H₅⁴⁺ as an irregular cluster: a lower bound from the local energy of a combination of Slater functions

An electron moves around these fixed nuclei, with positions (x, y, z) in bohr:
  1: charge 1 at (−1.2, −2.9, −0.3)
  2: charge 1 at (−1, 0.8, 2.2)
  3: charge 1 at (−3.7, 1.6, −1.1)
  4: charge 1 at (2.5, −1.4, −0.1)
  5: charge 1 at (3.4, 1.9, −0.6)
E is the ground-state energy. In atomic units, without the constant repulsion between the nuclei, H = −∇²/2 + V, where V is the sum over the nuclei of −(charge)/(distance from the nucleus). Write Δ for ∇².
A variational calculation with many Gaussians gives E ≈ −1.4638 (computed). The task is to prove a lower bound without a basis set.

Terms that are alike share a coefficient, and are written as sums:
  Σ is over all the nuclei
  Σ_C is over nucleus 3
  Σ_F is over nucleus 5
  Σ_K is over the pair (4, 5), 3.5 apart
  Σ_L is over the pair (1, 4), 4.0 apart
  Σ_N is over the pair (1, 2), 4.5 apart
  Σ_O is over the pair (2, 4), 4.7 apart
  Σ_T is over the triple (1, 2, 4)
Inside a sum, a, b and d are the electron's distances from the first, second and third nucleus. So |∇a| = 1 and Δa = 2/a, and c = ∇a·∇b is the cosine of the angle between the directions to the two nuclei. Also r² = x² + y² + z².

For a positive function P, which may have cusps but no kink across a surface, the local energy of φ = P is
  W = Hφ/φ = V − ΔP/(2P).
For any state ψ, integration by parts gives ⟨ψ|H − W|ψ⟩ = ∫|∇ψ − ψ∇φ/φ|²/2 ≥ 0, so E ≥ inf W (Barta's inequality). If P is a linear combination of fixed functions, W ≥ a given bound is one linear constraint on the coefficients for each point, so the best bound comes from linear programs, and needs no integrals. Only a few constraints are active. Adding a multiple of f to P changes W at the rate ((V − W)f − Δf/2)/P. The sum of these rates, weighted by the active constraints' Lagrange multipliers, is the rate at which the best bound starts to change, so it gives the coefficient's sign. The exception is an f that outgrows P far away, as a negative coefficient would then make P negative. Limits are for ε → 0⁺. Where W diverges, the constraint is that its leading coefficient is not negative, and the rates are those of that coefficient. The rates use the printed coefficients. Multipliers and optimized values are only computed. The multipliers add up to 1, apart from those where W diverges, and negligible ones are left out. “Proved” means that P > 0 and W ≥ the bound were verified for all configurations by interval arithmetic on boxes, with 1/r as a coordinate far away, and with each pole bounded through its coefficient. Proved bounds are rounded down, and the gaps and their percentages come from the bounds and E as printed.

Far away, W tends to −k²/2 if P falls off as exp(−kr), so the bound can only approach E if k ≤ √(−2E) ≈ 1.71. Start with equal orbitals on all the nuclei, P = Σ(exp(−1.5a)). At a nucleus, W has a pole with coefficient 1.5/P minus the charge. For one nucleus of each kind:
  nucleus 1: P ≈ 1.004, coefficient 0.494
  nucleus 2: P ≈ 1.004, coefficient 0.494
  nucleus 3: P ≈ 1.002, coefficient 0.497
  nucleus 4: P ≈ 1.009, coefficient 0.487
  nucleus 5: P ≈ 1.006, coefficient 0.491
No pole is negative, and E ≥ −2.16 is proved, which leaves a gap of 0.70 to the computed E. W is lowest at (0.1, −0.5, 0.2), 2.6 from nuclei 2 and 4, which is constraint (1).

Each new term comes from a scan of simple ones, with exponents and constants sized from the variational calculation. Every candidate in turn is added, with all the coefficients roughly optimized, and is set aside if that fails or makes them very large. One of the rest is picked by how close its bound comes to the computed E, with a penalty for a long formula. The other candidates shown are sampled afterwards, favouring those that gain, but leaving out any that beat it or nearly tie. Pairs of the candidates shown are tried too, though some may be skipped. A pair is kept only if it looks clearly better than those tried that include the term picked and have no tiny coefficient. The search also tries dropping a term that it added earlier. These tries are reported only when they are adopted.

Round 1. About 220 candidates are tried for a term βf, including these:
  f = Σ_C(a³ exp(−1.5a)), Δf = Σ_C((12a − 12a² + 2.25a³) exp(−1.5a)). It outgrows P far away, so β ≥ 0.
  f = Σ_O((a + b)² exp(−0.75a − 0.75b)), Δf = Σ_O((4(a + b)/a − 1.5(a + b)²/a + 4(a + b)/b − 1.5(a + b)²/b + 4(1 + c) − 6(1 + c)(a + b) + 1.125(1 + c)(a + b)²) exp(−0.75a − 0.75b)). It outgrows P far away, so β ≥ 0.
  f = Σ_O((a + b) exp(−0.75a − 0.75b)), Δf = Σ_O((2/a + 2/b − 6 − 1.5a/b − 1.5b/a + 1.125a + 1.125b − 3c + 1.125ac + 1.125bc) exp(−0.75a − 0.75b)). It outgrows P far away, so β ≥ 0.
  f = Σ_N((a + b) exp(−0.75a − 0.75b)), Δf = Σ_N((2/a + 2/b − 6 − 1.5a/b − 1.5b/a + 1.125a + 1.125b − 3c + 1.125ac + 1.125bc) exp(−0.75a − 0.75b)). It outgrows P far away, so β ≥ 0.
  f = Σ_C(a exp(−2a)), Δf = Σ_C((2/a − 8 + 4a) exp(−2a)).
  f = Σ_L(exp(−1.5a − 0.75b)), Δf = Σ_L((−3/a − 1.5/b + 2.8125 + 2.25c) exp(−1.5a − 0.75b)).
With all the coefficients optimized again:
  f | rate at (1) | best β | bound
  Σ_C(a³ exp(−1.5a)) | 0.84 | 0.46 | −2.04
  Σ_O((a + b)² exp(−0.75a − 0.75b)) | 7.7 | 0.80 | −1.76
  Σ_O((a + b) exp(−0.75a − 0.75b)) | 1.6 | 5.5 | −1.82
  Σ_N((a + b) exp(−0.75a − 0.75b)) | 1.3 | 3.7 | −2.01
  Σ_C(a exp(−2a)) | −0.0053 | no gain (meaning under about 1% of what is left to gain)
  Σ_L(exp(−1.5a − 0.75b)) | 0.0047 | no gain
Keep Σ_O((a + b)² exp(−0.75a − 0.75b)), so that P = Σ(exp(−1.5a)) + β Σ_O((a + b)² exp(−0.75a − 0.75b)).
With β = 0.8, E ≥ −1.77 is proved, which leaves a gap of 0.31.
At the optimum, the active constraint is:
  (1) (2.98, 0.83, −0.49), 1.2 from nucleus 5: multiplier 1
One more step was tried here, but is left out, as it gained little or was not proved.

Round 2. So far k = 1.5. Try other values in P = Σ(exp(−ka)) + β Σ_O((a + b)² exp(−0.5ka − 0.5kb)), optimizing the coefficients for each:
  k = 1.2: −1.686
  k = 1.3: −1.695
  k = 1.4: −1.721
  k = 1.5: −1.761
  k = 1.6: −1.809
  k = 1.7: −1.884
Keep k = 1.2, so that P = Σ(exp(−1.2a)) + β Σ_O((a + b)² exp(−0.6a − 0.6b)).
With β = 0.13, E ≥ −1.69 is proved, which leaves a gap of 0.23.
At the optimum, the active constraints are:
  (1) (1.8, −0.7, 0.1), 1.0 from nucleus 4: multiplier 0.65
  (2) (2.6, 0.4, −0.3), 1.7 from nucleus 5: multiplier 0.35

Round 3. About 220 candidates are tried for a term γf, including these:
  f = Σ_K(exp(−0.96a − 0.24b)), Δf = Σ_K((−1.92/a − 0.48/b + 0.0576(17 + 8c)) exp(−0.96a − 0.24b)).
  f = Σ_O((b² − a²) exp(−2b)), Δf = Σ_O((4a²/b − 12b − 4a² + 8ac + 4b²) exp(−2b)).
  f = Σ_O((a² − b²) exp(−2a)), Δf = Σ_O((−12a + 4b²/a + 4a² − 4b² + 8bc) exp(−2a)).
  f = Σ_N(exp(−0.24a − 0.96b)), Δf = Σ_N((−0.48/a − 1.92/b + 0.0576(17 + 8c)) exp(−0.24a − 0.96b)).
  f = Σ_F(a² exp(−4a)), Δf = Σ_F((6 − 24a + 16a²) exp(−4a)).
  f = y² exp(−2√(5 + r²)), Δf = (2 + 4r²y²/(5 + r²) + 2r²y²/((5 + r²)√(5 + r²)) − 14y²/√(5 + r²)) exp(−2√(5 + r²)).
With all the coefficients optimized again:
  f | rates at (1), (2) | weighted sum | best γ | bound
  Σ_K(exp(−0.96a − 0.24b)) | 0.091, 0.11 | 0.098 | 0.39 | −1.669
  Σ_O((b² − a²) exp(−2b)) | 5.8, 1.6 | 4.3 | 0.0011 | −1.681
  Σ_O((a² − b²) exp(−2a)) | −0.0051, −0.0032 | −0.0044 | no gain
  Σ_N(exp(−0.24a − 0.96b)) | −0.012, −0.0045 | −0.0094 | −0.36 | −1.683
  Σ_F(a² exp(−4a)) | −0.00033, −0.017 | −0.0062 | no gain
  y² exp(−2√(5 + r²)) | −0.0026, −0.0024 | −0.0025 | no gain
Keep Σ_K(exp(−0.96a − 0.24b)), so that P = Σ(exp(−1.2a)) + β Σ_O((a + b)² exp(−0.6a − 0.6b)) + γ Σ_K(exp(−0.96a − 0.24b)).
With γ = 0.4 and β = 0.15, E ≥ −1.67 is proved, which leaves a gap of 0.21.
At the optimum, the active constraints are:
  (1) (−0.35, −1.81, −0.05), 1.4 from nucleus 1: multiplier 0.72
  (2) (1.66, −1.02, 0.11), 0.95 from nucleus 4: multiplier 0.28
  (3) (2.5 + ε, −1.4, −0.1), on nucleus 4: the coefficient of 1/ε in W, multiplier 0.07

Round 4. About 220 candidates are tried for a term δf, including these:
  f = Σ_C(a exp(−1.2a)), Δf = Σ_C((2/a − 4.8 + 1.44a) exp(−1.2a)).
  f = Σ_O(exp(−0.24a − 0.96b)), Δf = Σ_O((−0.48/a − 1.92/b + 0.0576(17 + 8c)) exp(−0.24a − 0.96b)).
  f = Σ_K(exp(−1.2a − 0.6b)), Δf = Σ_K((−2.4/a − 1.2/b + 1.8 + 1.44c) exp(−1.2a − 0.6b)).
  f = Σ_T((a + b + d) exp(−0.4a − 0.4b − 0.4d)).
  f = Σ_L((a − b) exp(−1.2a)), Δf = Σ_L((2/a − 2/b − 4.8 + 2.4b/a + 1.44a − 1.44b + 2.4c) exp(−1.2a)).
With all the coefficients optimized again:
  f | rates at (1), (2), (3) | weighted sum | best δ | bound
  Σ_C(a exp(−1.2a)) | −0.012, −0.0049, −0.0012 | −0.010 | no gain
  Σ_O(exp(−0.24a − 0.96b)) | −0.0098, 0.10, −0.0098 | 0.020 | 0.18 | −1.666
  Σ_K(exp(−1.2a − 0.6b)) | −0.0035, 0.0025, 0.018 | −0.00056 | no gain
  Σ_T((a + b + d) exp(−0.4a − 0.4b − 0.4d)) | 0.27, 0.016, −0.14 | 0.19 | 0.33 | −1.627
  Σ_L((a − b) exp(−1.2a)) | 0.78, 0.016, −0.018 | 0.56 | 0.065 | −1.649
Keep Σ_T((a + b + d) exp(−0.4a − 0.4b − 0.4d)), so that P = Σ(exp(−1.2a)) + β Σ_O((a + b)² exp(−0.6a − 0.6b)) + γ Σ_K(exp(−0.96a − 0.24b)) + δ Σ_T((a + b + d) exp(−0.4a − 0.4b − 0.4d)).
With δ = 0.3, γ = 1.4 and β = 0.08, E ≥ −1.629 is proved, which leaves a gap of 0.17.
The search went further, but those steps are left out, as each gained little or was not proved.

In all, P = Σ(exp(−1.2a)) + 0.08 Σ_O((a + b)² exp(−0.6a − 0.6b)) + 1.4 Σ_K(exp(−0.96a − 0.24b)) + 0.3 Σ_T((a + b + d) exp(−0.4a − 0.4b − 0.4d))
gives E ≥ −1.629. The gap is 11% of the binding energy, −E.